Barta and Temple with polynomials for a quadratic potential in a disc

(a) A particle in the unit disc, with ψ = 0 on the boundary, has H = −∇² + V with V = −8r² (ħ²/2m = 1). E₀ is its lowest energy. Enclose E₀.
(b) As in (a), with V = −12r².

Bounds are rounded outwards (lower ones down, upper ones up), the second level without V is rounded down, and energy variances are rounded up. Gaps and percentages come from the rounded numbers as printed.

(a) The ground state has no node, so work among radial states. Here ∇²ψ = ψ″ + ψ′/r, with weight r.

If ψ > 0 inside, Barta's inequality gives E₀ ≥ inf U, where U = Hψ/ψ.

For ψ = (1 − r²)(1 − r²/6) = 1 − 7r²/6 + r⁴/6, Hψ = 14/3 − 32r²/3 + 28r⁴/3 − 4r⁶/3, and
  (1 − r)(1 + r)(6 − r²)(U − 16/5) = 44/5 − 208r²/5 + 264r⁴/5 − 8r⁶ = (r² − 1/2)²(11 − 8r²) + (169/5)(r² − 11/26)² ≥ 0
so E₀ ≥ 16/5 = 3.2.

For ψ = (1 − r²)(1 − r⁴/5) = 1 − r² − r⁴/5 + r⁶/5, Hψ = 4 − 24r²/5 + 4r⁴/5 + 8r⁶/5 − 8r⁸/5, and
  (5 − r⁴)(U − 58/15) = 2/3 − 4r² + 58r⁴/15 + 8r⁶ = (r² − 1/3)²(8/3 + 8r²) + (98/15)(r² − 5/21)² ≥ 0
so E₀ ≥ 58/15 > 3.86666.

Without V the second level of this sector is j² > 30, with j the second zero of the Bessel function of order 0. As
  V + 8 = 8 − 8r² = 8(1 − r²) ≥ 0
H's second level is E₁ ≥ 30 − 8 = 22 = ρ. If E₁ ≥ ρ, then (H − E₀)(H − ρ) ≥ 0, so a state of mean energy η < ρ and variance σ² gives Temple's bounds η − σ²/(ρ − η) ≤ E₀ ≤ η.

For ψ = 1 − r² − r⁴/5 + r⁶/5, (H − 4)ψ = −4r²/5 + 8r⁴/5 + 4r⁶/5 − 8r⁸/5. Averaging over the normalized measure, ⟨rⁿ⟩ = 2/(n + 2). Then
  ‖ψ‖² = ⟨1 − 2r² + 3r⁴/5 + 4r⁶/5 − 9r⁸/25 − 2r¹⁰/25 + r¹²/25⟩ = 1 − 1 + 1/5 + 1/5 − 9/125 − 1/75 + 1/175 = 841/2625
  (ψ, (H − 4)ψ) = ⟨−4r²/5 + 12r⁴/5 − 16r⁶/25 − 72r⁸/25 + 44r¹⁰/25 + 12r¹²/25 − 8r¹⁴/25⟩ = −2/5 + 4/5 − 4/25 − 72/125 + 22/75 + 12/175 − 1/25 = −37/2625
  ‖(H − 4)ψ‖² = ⟨16r⁴/25 − 64r⁶/25 + 32r⁸/25 + 128r¹⁰/25 − 112r¹²/25 − 64r¹⁴/25 + 64r¹⁶/25⟩ = 16/75 − 16/25 + 32/125 + 64/75 − 16/25 − 8/25 + 64/225 = 8/1125
so η = 4 + (−37/2625)/(841/2625) = 3327/841 and σ² = (8/1125)/(841/2625) − (37/841)² < 0.0203. Thus E₀ ≥ 3327/841 − 0.0203/(22 − 3327/841) > 3.95487.

So 3.95487 ≤ E₀ ≤ 3.95601, a gap of 0.019% of the kinetic energy (5.87). Numerically (uncertified) E₀ ≈ 3.955710. On the same scale the lower bounds 3.20000, 3.86666 and 3.95487 miss it by 13%, 1.5% and 0.014%, and the upper by 0.0051%.

(b) For ψ = (1 − r²)(1 + r²/4) = 1 − 3r²/4 − r⁴/4, Hψ = 3 − 8r² + 9r⁴ + 3r⁶, and
  (1 − r)(1 + r)(4 + r²)(U − 68/35) = 148/35 − 916r²/35 + 1328r⁴/35 + 12r⁶ = (r² − 3/10)²(316/7 + 12r²) + (29/175)(1 − r²) ≥ 0
so E₀ ≥ 68/35 > 1.94285.

For ψ = (1 − r²)(1 + 27r²/100 − 9r⁴/25) = 1 − 73r²/100 − 63r⁴/100 + 9r⁶/25, Hψ = 73/25 − 48r²/25 − 21r⁴/5 + 189r⁶/25 − 108r⁸/25, and
  (1 − r)(1 + r)(4 + 3r²)(25 − 12r²)(U − 29/10) = 2 + 197r²/10 − 2373r⁴/10 + 3258r⁶/5 − 432r⁸ = r²(r² − 1/4)²(2178/5 − 432r²) + (15/2)(r² − 1/2)² + (1/8 − r²/40) ≥ 0
so E₀ ≥ 29/10 = 2.9.

As
  V + 12 = 12 − 12r² = 12(1 − r²) ≥ 0
H's second level is E₁ ≥ 30 − 12 = 18 = ρ.

For ψ = 1 − 3r²/4 − 5r⁴/8 + 3r⁶/8, (H − 3)ψ = r²/4 − 21r⁴/8 + 51r⁶/8 − 9r⁸/2. Averaging over the normalized measure, ⟨rⁿ⟩ = 2/(n + 2). Then
  ‖ψ‖² = ⟨1 − 3r²/2 − 11r⁴/16 + 27r⁶/16 − 11r⁸/64 − 15r¹⁰/32 + 9r¹²/64⟩ = 1 − 3/4 − 11/48 + 27/64 − 11/320 − 5/64 + 9/448 = 1177/3360
  (ψ, (H − 3)ψ) = ⟨r²/4 − 45r⁴/16 + 131r⁶/16 − 483r⁸/64 − 51r¹⁰/32 + 333r¹²/64 − 27r¹⁴/16⟩ = 1/8 − 15/16 + 131/64 − 483/320 − 17/64 + 333/448 − 27/128 = −37/4480
  ‖(H − 3)ψ‖² = ⟨r⁴/16 − 21r⁶/16 + 645r⁸/64 − 1143r¹⁰/32 + 4113r¹²/64 − 459r¹⁴/8 + 81r¹⁶/4⟩ = 1/48 − 21/64 + 129/64 − 381/64 + 4113/448 − 459/64 + 9/4 = 19/1344
so η = 3 + (−37/4480)/(1177/3360) = 14013/4708 and σ² = (19/1344)/(1177/3360) − (111/4708)² < 0.0399. Thus E₀ ≥ 14013/4708 − 0.0399/(18 − 14013/4708) > 2.97376.

So 2.97376 ≤ E₀ ≤ 2.97643, a gap of 0.045% of the kinetic energy (5.98). Numerically (uncertified) E₀ ≈ 2.976333. On the same scale the lower bounds 1.94285, 2.90000 and 2.97376 miss it by 17%, 1.3% and 0.043%, and the upper by 0.0016%.